Sturmian bounds for HeH₁₀¹¹⁺ as a centred pentagonal antiprism

Nucleus 1 (charge 2) is at (0,0,0); nuclei 2–6 (charge 1) are at height z = 1.44, 1.02 from the z axis, at azimuths 0°, 72°, …, 288°; nuclei 7–11 (charge 1) are at height z = −1.44, 1.02 from the z axis, at azimuths 36°, 108°, …, 324°. They are held fixed. An electron in ℝ³, at distances r₁, …, r₁₁ from them, has H = −½Δ − 2/r₁ − 1/r₂ − … − 1/r₁₁ in atomic units. We enclose its ground energy E.

Bounds are rounded outwards (lower ones down, upper ones up), and the ratios Mv/v up for E's lower bound and down for its upper one. Gaps and percentages of −E come from the printed bounds.

The point group D₅d makes the sites within {2–11} equivalent. The table gives the distances Rᵢⱼ, the potential of the other charges Zⱼ, and ⟨H⟩ (rounded up) in each nucleus's own 1s orbital. Distances, overlaps and matrices are shown rounded, but used unrounded.
site | to 1 | to 2–11 | Σ Zⱼ/Rᵢⱼ | 1s energy
1 | – | 1.76 (×10) | 5.67 | −7.64
2 | 1.76 | 1.20 (×2), 1.94 (×2), 2.95 (×2), 3.32 (×2), 3.53 | 5.40 | −5.39
Site 1 gives E ≤ −7.64, and merging all 12 units of charge gives E ≥ −72.

In the inner product of −½Δ + k²/2, k/rᵢ = Σₙ Pᵢₙ/n, where Pᵢₙ projects on the n² Sturmians of shell n about site i (hydrogen orbitals, all with exponent k). So H ≥ −k²/2 exactly when K = Σ ZᵢPᵢₙ/n is at most k (Birman–Schwinger). Past shell N, replacing 1/n by 1/(N+1) raises K and gives a lower bound on E, while replacing it by 0 gives an upper bound. As Σₙ Pᵢₙ = 1, either leaves a finite matrix.

For N = 1, K ≤ 6 + ½Σ ZᵢPᵢ₁, and that sum's nonzero eigenvalues are those of Mᵢⱼ = S(Rᵢⱼ)Zⱼ, with the overlap S(R) = (1+kR)e^(−kR). For a positive v, the top one lies between the least and greatest (Mv)ᵢ/vᵢ (Collatz–Wielandt). At k = 7.1, S(1.20) = 0.0019 and the rest are under 0.0005. With v = 1 the greatest ratio is 2.001. So K ≤ 6 + 2.001/2 ≤ 7.1, and E ≥ −25.205.
For the upper bound, K ≥ Σ ZᵢPᵢ₁. At k = 2.25, S(1.20) = 0.249, S(1.76) = 0.094, S(1.94) = 0.068, S(2.95) = 0.010, S(3.32) = 0.0048 and S(3.53) = 0.0032. Here are M, with its columns summed over equivalent sites, and a v:
M | 1 | 2–11 | v | Mv/v
1 | 2 | 0.938 | 7 | 2.267
2 | 0.188 | 1.667 | 2 | 2.323
So K reaches 2.267 ≥ 2.25, and E ≤ −2.53125.

More shells, with k tuned, give these bounds in interval arithmetic. Only functions invariant under D₅d are needed, as the ground state is positive.
N | functions | tail 12/(N+1) | lower | upper | gap/(−E) | time
1 | 2 | 6 | −24.6 | −2.5 | 287% | 20 ms
2 | 6 | 4 | −14.3 | −3.8 | 136% | 20 ms
3 | 14 | 3 | −10.2 | −5.1 | 66% | 20 ms
4 | 26 | 12/5 | −8.48 | −6.19 | 30% | 20 ms
6 | 68 | 12/7 | −7.85 | −7.48 | 4.8% | 30 ms
8 | 142 | 4/3 | −7.76 | −7.63 | 1.7% | 60 ms
12 | 420 | 12/13 | −7.721 | −7.682 | 0.51% | 0.3 s
16 | 930 | 12/17 | −7.713 | −7.695 | 0.23% | 1.5 s
20 | 1742 | 4/7 | −7.7095 | −7.7000 | 0.12% | 4.5 s
From N = 12 to 20 the gap falls like N^−2.8. The upper bound passes site 1's −7.64 by N = 12. An uncertified Ritz calculation in 482 Gaussians gives −7.7056.

A cut only misprices the weight beyond it. Here, uncertified, are the N = 20 trial state's weights ⟨Pᵢₙ⟩ in percent, the Gaussians' ⟨1/rᵢ⟩ = −∂E/∂Zᵢ, and the same derivative of the N = 2 lower bound.
site | n=1 | 2 | 3 | 4 | 5 | 6 | 7 | n>7 | ⟨1/rᵢ⟩ | at N=2
1 | 61.5 | 27.9 | 7.7 | 2.3 | 0.4 | <0.1 | 0.1 | 0.1 | 1.95 | 5.33
2 | 0.8 | 4.0 | 13.6 | 27.0 | 28.8 | 14.9 | 4.5 | 6.4 | 0.577 | 1.78
So ⟨−½Δ⟩ ≈ −7.706 + 2×1.95 + 10×0.577 ≈ 2.0. Cutting only some sites from 12 shells to 2 drops the lower bound from −7.721 to −14.23 for {2–11} (85% of −E) and −7.738 for {1} (0.22%).

Multiplying every length by t, at N = 12, with the nuclear repulsion U ≥ 32.64/t:
t | E | gap/(−E) | E + U at least
0.25 | [−21.8492, −21.8424] | 0.031% | 108
0.5 | [−13.131, −13.119] | 0.091% | 52.1
0.75 | [−9.602, −9.581] | 0.22% | 33.9
1 | [−7.721, −7.682] | 0.51% | 24.9
1.25 | [−6.581, −6.514] | 1.0% | 19.5
1.5 | [−5.84, −5.72] | 2.1% | 15.9
2 | [−4.94, −4.72] | 4.7% | 11.3
E rises with t (Lieb–Simon), so each row's lower bound holds out to the next, starting from −72 at t = 0. That keeps E + U above He⁺'s −2 for all t ≤ 2.